CO¹³⁺ at a bond length of 0.1: a moment bootstrap for the energy, and which identities to add

An electron moves around two fixed nuclei on the z axis: A, of charge 8, at z = −0.05, and B, of charge 6, at z = 0.05. Its distances are a from A and b from B. E is the ground-state energy. In atomic units, without the constant Coulomb energy between A and B,
  H = −∇²/2 + V, with V = −8/a − 6/b.
A large variational calculation gives E ≈ −79.3378 (computed), and the continuum starts at 0. The task is to prove a lower bound without a basis set.

Use the prolate spheroidal coordinates λ = 10(a + b) and μ = 10(a − b), and let p = λ² − μ², so that λ ≥ 1, −1 ≤ μ ≤ 1 and V = 40μ/p − 280λ/p. The lowest state is unique and has no nodes, so it is a function of λ and μ. With Δ = ∇²,
  |∇λ|² = 400(λ² − 1)/p, |∇μ|² = 400(1 − μ²)/p, ∇λ·∇μ = 0, Δλ = 800λ/p, Δμ = −800μ/p.

Let ψ be the lowest state, ⟨X⟩ the mean of X with weight |ψ|², and g = ∇ ln ψ. For any function f, ⟨f(H − E)⟩ = 0, which after integrating by parts reads
  ⟨f|g|²/2 + f(V − E) − Δf/4⟩ = 0.
For any vector field Y, integrating by parts gives
  ⟨Y·g + div Y/2⟩ = 0,
where div(h∇v) = ∇h·∇v + hΔv. Here Y and ∇f must stay bounded near the charges, have no jumps, and grow at most like a power, so that no boundary term is left. The bootstrap keeps a few of these identities, forgets that they come from a wave function, and allows any probability distribution of the configuration and of g that satisfies them. The bound is the lowest energy of any allowed distribution. An identity that this distribution already satisfies can't improve it alone. One that it violates may not either, if other distributions tie with it. To prove a bound, add the identities with multipliers, so that f and Y become sums. Completing the square in g gives
  ⟨f(V − E) − Δf/4 + div Y/2 − |Y|²/(2f)⟩ ≤ 0, provided that f ≥ 0.
So if the function in these brackets is nowhere negative with E₀ in place of E, then (E − E₀)⟨f⟩ ≥ 0, and E ≥ E₀. “Proved” means that this was verified rigorously for all configurations by Bernstein subdivision. Proved bounds are rounded down, and the gaps and their percentages come from the bounds and E as printed. Limits are for ε → 0⁺, and a vanishing probability can still add to a mean that is large there. The distributions are rounded, so they meet even the kept identities only to within about 3% of their terms.

Each round scans a list of 29 simple identities for single additions, taking each f with its matching Y. It also looks for groups, by adding all the identities up to some degree and, if they gain, dropping the least useful in turn. It sets aside additions that gain too little, are numerically doubtful, or would bring more than 6 new identities or 17 in all. Of the rest it keeps the one with the largest estimate of ln(old gap/new gap)/(n + 1), even if another has a better bound. Here n is the number of identities added, and the gap is to the computed E. Any other additions shown are picked afterwards, and only if their bounds are worse and don't nearly tie. The tests on the distributions also come afterwards, and play no part in the choice.

Start with (1) and (2):
  (1) f = 1: ⟨|g|²⟩/2 + 40⟨μ/p⟩ − 280⟨λ/p⟩ − E = 0.
  (2) Y = ∇λ: ⟨∇λ·g⟩ + 400⟨λ/p⟩ = 0.
With f = 1 and Y = 0.8∇λ, E ≥ −128 is proved, which leaves a gap of 49 to the computed E.
The allowed distribution with the lowest energy is about this one (computed), which no wave function has:
  probability 1 at λ = 1/ε + 1, μ = 0 (far away, in the midplane), with g = −0.8∇λ
  probability 1.6ε at λ = 1, μ = ε − 1 (at A), with g = −0.8∇λ

Round 1. Some of the candidate identities, tested on this distribution with E = −128:
  (3) Y = λ∇μ: ⟨λ∇μ·g⟩ − 400⟨λμ/p⟩ = 0.
    Here the left side is 0 + 320 ≈ 320.
  (4) Y = ∇μ: ⟨∇μ·g⟩ − 400⟨μ/p⟩ = 0.
    Here the left side is 0 + 320 ≈ 320.
  (5) Y = μ∇μ: ⟨μ∇μ·g⟩ + 200⟨1/p⟩ − 600⟨μ²/p⟩ = 0.
    Here the left side is 0 + 160 − 480 ≈ −320.
Adding identities to those kept so far would give (computed):
  (3): E ≥ −108
  (4): E ≥ −98
  (4) and (5): E ≥ −82
  (5): E ≥ −87
Keep (4) and (5). With f = 1 and Y = 0.6∇λ + (0.108 − 0.136μ)∇μ, E ≥ −81.7 is proved, which leaves a gap of 2.4.

Round 2. Some of the candidate identities:
  (6) Y = λ∇λ: ⟨λ∇λ·g⟩ + 600⟨λ²/p⟩ − 200⟨1/p⟩ = 0.
  (7) f = λ²: ⟨λ²|g|²⟩/2 + 200⟨1/p⟩ − 600⟨λ²/p⟩ − 280⟨λ³/p⟩ + 40⟨λ²μ/p⟩ − E⟨λ²⟩ = 0.
  (8) Y = μ∇λ: ⟨μ∇λ·g⟩ + 400⟨λμ/p⟩ = 0.
  (9) Y = λ²∇λ: ⟨λ²∇λ·g⟩ + 800⟨λ³/p⟩ − 400⟨λ/p⟩ = 0.
Adding identities to those kept so far would give (computed):
  (6) and (7): E ≥ −80.03
  (8): no gain (meaning under about 1% of what is left to gain)
  (7) and (9): no gain
  (3): no gain
Keep (6) and (7). Leaving one of them out would give, for example (computed):
  (7) alone: no gain
With f = 1 + 0.0036λ² and Y = (0.5647 + 0.023λ)∇λ + (0.109 − 0.135μ)∇μ, E ≥ −80.04 is proved, which leaves a gap of 0.70.
The allowed distribution with the lowest energy is about this one (computed), which no wave function has:
  probability 0.49 at λ = 1.66, μ = −0.38 (0.064 from A), with g = −0.597∇λ − 0.16∇μ
  probability 0.4 at λ = 4.44, μ = −0.7 (0.19 from A), with g = −0.623∇λ − 0.19∇μ
  probability 0.11 at λ = 1.7, μ = 1 (on the axis, 0.035 from B), with g = −0.598∇λ + 0.026∇μ

Round 3. Some of the candidate identities, tested on this distribution with E = −80.04:
  (10) Y = μ²∇μ: ⟨μ²∇μ·g⟩ + 400⟨μ/p⟩ − 800⟨μ³/p⟩ = 0.
    Here the left side is −1.9 − 11.1 − 32.6 ≈ −45.6.
  (9) as above.
    Here the left side is −2210 + 2370 − 200 ≈ −40.
  (8) as above.
    Here the left side is 71.5 − 33.6 ≈ 37.9.
Adding identities to those kept so far would give (computed):
  (10): E ≥ −79.85
  (9): E ≥ −80.01
  (8): no gain
Keep (10). With f = 1 + 0.003λ² and Y = (0.5643 + 0.021λ)∇λ + (0.1077 − 0.132μ − 0.007μ²)∇μ, E ≥ −79.87 is proved, which leaves a gap of 0.53.
The allowed distribution with the lowest energy is about this one (computed), which no wave function has:
  probability 0.36 at λ = 4.6, μ = −1 (on the axis, 0.18 from A), with g = −0.621∇λ − 0.219∇μ
  probability 0.36 at λ = 1.71, μ = −0.51 (0.060 from A), with g = −0.595∇λ − 0.17∇μ
  probability 0.28 at λ = 1.68, μ = 0.6 (0.054 from B), with g = −0.595∇λ − 0.026∇μ

Round 4. Some of the candidate identities, tested on this distribution with E = −79.87:
  (11) f = λ: ⟨λ|g|²⟩/2 − 200⟨λ/p⟩ − 280⟨λ²/p⟩ + 40⟨λμ/p⟩ − E⟨λ⟩ = 0.
    Here the left side is 185 − 101 − 306 − 3 + 219 ≈ −6.
  (12) f = μ²: ⟨μ²|g|²⟩/2 − 200⟨1/p⟩ + 600⟨μ²/p⟩ − 280⟨λμ²/p⟩ + 40⟨μ³/p⟩ − E⟨μ²⟩ = 0.
    Here the left side is 38.0 − 53.3 + 56.4 − 59.1 − 0.4 + 44.3 ≈ 25.9.
  (13) Y = μ²∇λ: ⟨μ²∇λ·g⟩ + 400⟨λμ²/p⟩ = 0.
    Here the left side is −123 + 84 ≈ −39.
  (14) f = λ³: ⟨λ³|g|²⟩/2 + 600⟨λ/p⟩ − 1200⟨λ³/p⟩ − 280⟨λ⁴/p⟩ + 40⟨λ³μ/p⟩ − E⟨λ³⟩ = 0.
    Here the left side is 2870 + 300 − 3540 − 2820 − 70 + 3050 ≈ −210.
  (15) Y = λ³∇λ: ⟨λ³∇λ·g⟩ + 1000⟨λ⁴/p⟩ − 600⟨λ²/p⟩ = 0.
    Here the left side is −9200 + 10100 − 700 ≈ 200.
  (9) as above.
    Here the left side is −2210 + 2360 − 200 ≈ −50.
  (16) f = μ: ⟨μ|g|²⟩/2 + 200⟨μ/p⟩ − 280⟨λμ/p⟩ + 40⟨μ²/p⟩ − E⟨μ⟩ = 0.
    Here the left side is −28.6 − 3.7 + 23.9 + 3.8 − 30.0 ≈ −34.6.
  (8) as above.
    Here the left side is 91.4 − 34.1 ≈ 57.3.
  (3) as above.
    Here the left side is −12.9 + 34.1 ≈ 21.2.
Adding identities to those kept so far would give (computed):
  (8) and (16): E ≥ −79.81
  (3): E ≥ −79.81
  (9), (11), (12), (13), (14) and (15): E ≥ −79.62
Keep (9), (11), (12), (13), (14) and (15). Leaving one of them out would give, for example (computed):
  (11), (12), (13), (14) and (15) alone: E ≥ −79.72
  (9), (11), (12), (13) and (14) alone: E ≥ −79.71
With f = 1 + 0.166λ − 0.0583λ² + 0.025μ² + 0.00634λ³ and Y = (0.6323 + 0.0706λ − 0.03λ² + 0.015μ² + 0.004λ³)∇λ + (0.1221 − 0.1247μ − 0.005μ²)∇μ, E ≥ −79.63 is proved, which leaves a gap of 0.29.
One more round was tried, but did not end in a better proved bound.

With 13 identities, the gap is 0.60% of the first one, and 0.37% of the binding energy.